One electron on the bare nuclei of C₂H₅FSi (SMILES F/C=C\[SiH3])

The 9 nuclei of C₂H₅FSi are fixed by this idealized Z-matrix, in bohr and degrees:
F1
C2 F1 2.55
C3 C2 2.5 F1 123
Si4 C3 3.45 C2 126 F1 0
H5 C2 2.05 F1 111 C3 180
H6 C3 2.05 C2 120 F1 180
H7 Si4 2.8 C3 111 C2 60
H8 Si4 2.8 C3 111 C2 −60
H9 Si4 2.8 C3 109 C2 180
One nonrelativistic electron in ℝ³ has H = −½Δ − Σ Zᵢ/rᵢ in atomic units. We enclose the deepest levels of this ion, C₂H₅FSi³⁹⁺.

Bounds are rounded outwards (lower ones down, upper ones up). Percentages come from the printed numbers.

Near a nucleus Z, the other 8 attract by Φ + U₁ + U₂ + …, where the multipole Uₗ has the angular mean square (Mₗrˡ)²/(2l+1), so M₁ is the field. Its 1s level should be near e = −Z²/2 − Φ. Distances are shown rounded, but all sums use them unrounded.
F1: Φ = 6/2.55 + 6/4.44 + 14/5.95 + 1/3.80 + 1/6.28 + 2×1/6.31 + 1/8.60 ≈ 6.912, so e ≈ −47.412. The fields, 0.92 from C2, 0.40 from Si4, 0.30 from C3, 0.069 from H5 and 4 more, combine to M₁ = 1.56; M₂ = 0.421 and M₃ = 0.146.
Si4: Φ = 9/5.95 + 6/5.32 + 6/3.45 + 1/7.26 + 1/4.68 + 3×1/2.8 ≈ 5.802, so e ≈ −103.802. The fields, 0.50 from C3, 0.25 from F1, 0.21 from C2, 0.13 from H7 and 4 more, combine to M₁ = 0.838; M₂ = 0.163 and M₃ = 0.074.

Cutting space into disjoint balls and their exterior, with Neumann conditions, lowers every level. For a nucleus alone in a ball of radius d, the slopes of hydrogen's regular s and p solutions at Zd give floors, in units of Z²: Si (d = 1) has its first two levels above −0.501×196 and −0.127×196; F (d = 1.2) has its first two levels above −0.501×81 and −0.136×81; C (d = 0.7) has no level under −0.522×36; H (d = 0.6) has no level under −2.557. In Si4's ball the others attract by at most Σ Z/(distance − 1) ≈ 9/4.95 + 6/4.32 + 6/2.45 + 1/6.26 + 1/3.68 + 3×1/1.8, which rounds up to 7.8. The exterior's potential is harmonic, so it is lowest on some ball's surface. For each ball, here are that attraction, the floors under its first two levels, and the floor under the potential on its surface.
ball | others | first | second | surface
F1 | 10.4 | −51.0 | −21.5 | −17.9
C2 | 12.8 | −31.6 | – | −21.4
C3 | 12.6 | −31.4 | – | −21.2
Si4 | 7.8 | −106.0 | −32.7 | −21.8
H6 (the worst H) | 11.8 | −14.4 | – | −13.5
So at most 2 levels lie under ρ = −32.7, set by Si4's second level, and the ground energy is at least −106, against −800 for the united atom. The balls tried give no ρ a full hartree above the 1s levels of C, so those aren't enclosed.

With that count, Temple's lower bound lies about σ²/(−32.7 − e) under the energy of a trial function with variance σ². A plain 1s has σ² ≈ M₁²/Z² + 9M₂²/2Z⁴ + 45M₃²/Z⁶. The factor 1 + Σ Uₗ(1/(lZ²) + r/((l+1)Z)), over l ≤ L, cancels those multipoles and gains about 9M₁²/4Z⁴ + 15M₂²/2Z⁶ + 525M₃²/8Z⁸.
F1: σ² ≈ 1.56²/81 + 0.421²/1458 + 0.146²/11810 ≈ 0.030, and with every remainder bounded it is at most 0.031, costing 0.031/14.7 = 0.0021. Polarizing gains 0.00083 + 2.5×10⁻⁶ + 3.2×10⁻⁸, and leaves σ² ≤ 0.00016, 7.8×10⁻⁶, 5.4×10⁻⁶ for L = 1, 2, 3.
Si4: σ² ≈ 0.838²/196 + 0.163²/8537 + 0.074²/167323 ≈ 0.0036, and with every remainder bounded it is at most 0.0036, costing 0.0036/71.1 = 5.1×10⁻⁵. Polarizing gains 4.1×10⁻⁵ + 2.6×10⁻⁸ + 2.4×10⁻¹⁰, and leaves σ² ≤ 3.5×10⁻⁶, 4.7×10⁻⁸, 1.3×10⁻⁸ for L = 1, 2, 3.

Lehmann's method treats the 2 functions together: if (H−λ)(H−ρ) is negative on the span of m of them, m levels lie between λ and ρ. Terms between sites are bounded by Cauchy–Schwarz. This and Ritz's upper bounds take 0.2 s of interval arithmetic. The table has each level's enclosure without polarization, its widths before rounding as L grows, and the best enclosure.
level | near | L=0 | widths at L=1, 2, 3 | best | width/Φ
1 | Si4 | [−103.802284, −103.802233] | 5×10⁻⁸, 6×10⁻¹⁰, 2×10⁻¹⁰ | [−103.802274437, −103.802274436] | 2×10⁻⁸%
2 | F1 | [−47.4145, −47.4123] | 1×10⁻⁵, 5×10⁻⁷, 3×10⁻⁷ | [−47.4132248, −47.4132244] | 6×10⁻⁶%

To more digits F1's e is in [−47.4123855, −47.4123854], so level 2 lies between 0.000838 and 0.000840 below it. The balls' −106 was 2.1% too low.